XY network of seven spins with a uniform cavity mode

With Pauli matrices X, Y, Z, and no cut-off on the quanta, whose energy is the unit,
H = h + a†a + gV(a + a†), g = 0.2,
h = −0.5(X₁X₂ + Y₁Y₂ + X₂X₃ + Y₂Y₃ + X₃X₄ + Y₃Y₄ + X₃X₅ + Y₃Y₅ + X₃X₆ + Y₃Y₆ + X₄X₅ + Y₄Y₅ + X₆X₇ + Y₆Y₇),
V = X₁ + X₂ + X₃ + X₄ + X₅ + X₆ + X₇.
Enclose the lowest energy E.

Bounds are rounded outwards (lower ones down, upper ones up). Gaps come from the printed numbers.

h has the lowest level −4.527. With |A|² = A†A, dropping |a + gV|² leaves h − 0.04V² ≥ −5.962, where
V² = 7 + 2(X₁X₂ + X₁X₃ + X₁X₄ + X₁X₅ + X₁X₆ + X₁X₇ + X₂X₃ + X₂X₄ + X₂X₅ + X₂X₆ + X₂X₇ + X₃X₄ + X₃X₅ + X₃X₆ + X₃X₇ + X₄X₅ + X₄X₆ + X₄X₇ + X₅X₆ + X₅X₇ + X₆X₇).
The bound ignores the commutators
C = [h, V] = i(Y₁Z₂ + Z₁Y₂ + Y₂Z₃ + Z₂Y₃ + Y₃Z₄ + Z₃Y₄ + Y₃Z₅ + Z₃Y₅ + Y₃Z₆ + Z₃Y₆ + Y₄Z₅ + Z₄Y₅ + Y₆Z₇ + Z₆Y₇),
D = [V, C] = 4(Y₁Y₂ − Z₁Z₂ + Y₂Y₃ − Z₂Z₃ + Y₃Y₄ − Z₃Z₄ + Y₃Y₅ − Z₃Z₅ + Y₃Y₆ − Z₃Z₆ + Y₄Y₅ − Z₄Z₅ + Y₆Y₇ − Z₆Z₇),
C†C = 14 + 2(X₁X₂ + Y₁Y₃ + Z₁Z₃ + X₂X₃ + Y₂Y₄ + Z₂Z₄ + Y₂Y₅ + Z₂Z₅ + Y₂Y₆ + Z₂Z₆ + X₃X₄ + Y₃Y₄ + Z₃Z₄ + X₃X₅ + Y₃Y₅ + Z₃Z₅ + X₃X₆ + Y₃Y₇ + Z₃Z₇ + X₄X₅ + Y₄Y₅ + Z₄Z₅ + Y₄Y₆ + Z₄Z₆ + Y₅Y₆ + Z₅Z₆ + X₆X₇) + 2(Y₁Z₂Y₃Z₄ + Y₁Z₂Z₃Y₄ + Z₁Y₂Y₃Z₄ + Z₁Y₂Z₃Y₄ + Y₁Z₂Y₃Z₅ + Y₁Z₂Z₃Y₅ + Z₁Y₂Y₃Z₅ + Z₁Y₂Z₃Y₅ + Y₁Z₂Y₃Z₆ + Y₁Z₂Z₃Y₆ + Z₁Y₂Y₃Z₆ + Z₁Y₂Z₃Y₆ + Y₁Z₂Y₄Z₅ + Y₁Z₂Z₄Y₅ + Z₁Y₂Y₄Z₅ + Z₁Y₂Z₄Y₅ + Y₁Z₂Y₆Z₇ + Y₁Z₂Z₆Y₇ + Z₁Y₂Y₆Z₇ + Z₁Y₂Z₆Y₇ + Y₂Z₃Y₄Z₅ + Y₂Z₃Z₄Y₅ + Z₂Y₃Y₄Z₅ + Z₂Y₃Z₄Y₅ + Y₂Z₃Y₆Z₇ + Y₂Z₃Z₆Y₇ + Z₂Y₃Y₆Z₇ + Z₂Y₃Z₆Y₇ + Y₃Y₄Z₅Z₆ + Y₃Z₄Y₅Z₆ + Z₃Y₄Z₅Y₆ + Z₃Z₄Y₅Y₆ + Y₃Z₄Y₆Z₇ + Y₃Z₄Z₆Y₇ + Z₃Y₄Y₆Z₇ + Z₃Y₄Z₆Y₇ + Y₃Z₅Y₆Z₇ + Y₃Z₅Z₆Y₇ + Z₃Y₅Y₆Z₇ + Z₃Y₅Z₆Y₇ + Y₄Z₅Y₆Z₇ + Y₄Z₅Z₆Y₇ + Z₄Y₅Y₆Z₇ + Z₄Y₅Z₆Y₇).

Eigenstates have ⟨[H, Va]⟩ = ⟨(C − V)a − gV²⟩ = 0. Adding cg times this and its adjoint turns the square into |a + g(1 − c)V − gcC|², and leaves h − g²[(1 + c²)V² − c(1 − c)D + c²C†C]. Its lowest level, a lower bound on E for any c, is at least −5.946 at c = 0.03, −5.938 at 0.05, −5.933 at 0.1, −5.945 at 0.15 and −5.976 at 0.2 (near the best of eleven values tried, 60 ms in all). For c = 0.1 the operator is
h − 0.0404V² + 0.0036D − 0.0004C†C.

The adiabatic bound works with the coordinate q = (a + a†)/2 instead. The zero-point energy of an oscillator of frequency κ gives a†a ≥ (1 − κ²)q² − (1 − κ)/2, and what is left can be minimized at each q. The lowest level of h + 0.4qV is concave in q, so it lies above its chords, and its slope is at most 2.8 in size. At q = 0, ±0.2, …, ±1.6 it is at least −4.528, −4.877, −5.309, −5.78, −6.273, −6.781, −7.299, −7.824, −8.355. With κ = 0.15 the worst piece is −4.149 − 2.625q + 0.9775q² − 0.425, at q ≈ 1.343, so E ≥ −6.337. A finer and wider grid gives −6.336 at κ = 0.15, and a coherent state at q = 1.3 gives E ≤ −5.870.

Ritz gives −5.156 with 1 quantum, −5.518 with 2, −5.814 with 4 and −5.88711 with 8. From below, E ≥ x if every 128×128 pivot Fₙ = h + n − x − (n + 1)g²VFₙ₊₁⁻¹V is positive, where a completed square shows Fₙ ≥ n/2 for large n. With that and Ritz at 23 quanta, E is in [−5.8876954, −5.8876953] (0.5 s). Relative to the shift from h's level (≈ 1.36) the gaps are 5.5% (square), 3.3% (commutator) and 33% (adiabatic).

uncertified means | h | V² | D | C†C
lowest level at c = 0 | −4.26 | 42.51 | 16.10 | 24.90
at c = 0.1 | −4.23 | 43.33 | 15.06 | 25.38
Ritz state, with ⟨a†a⟩ ≈ 1.7 | −4.16 | 44.28 | 13.56 | 27.23

As g varies, with the lower bounds on the left:
g | square | commutator (c) | adiabatic (κ) | E | coherent state
0.05 | −4.594 | −4.588 (0.2) | −4.749 (0.75) | [−4.578, −4.577] | −4.562
0.1 | −4.815 | −4.796 (0.15) | −5.081 (0.45) | [−4.765, −4.764] | −4.730
0.15 | −5.254 | −5.226 (0.1) | −5.586 (0.25) | [−5.180, −5.179] | −5.152
0.2 | −5.962 | −5.933 (0.1) | −6.336 (0.15) | [−5.888, −5.887] | −5.870
0.3 | −8.219 | −8.195 (0.05) | −8.639 (0.05) | [−8.160, −8.159] | −8.151
0.4 | −11.544 | −11.526 (0.03) | −11.991 (0.05) | [−11.500, −11.499] | −11.495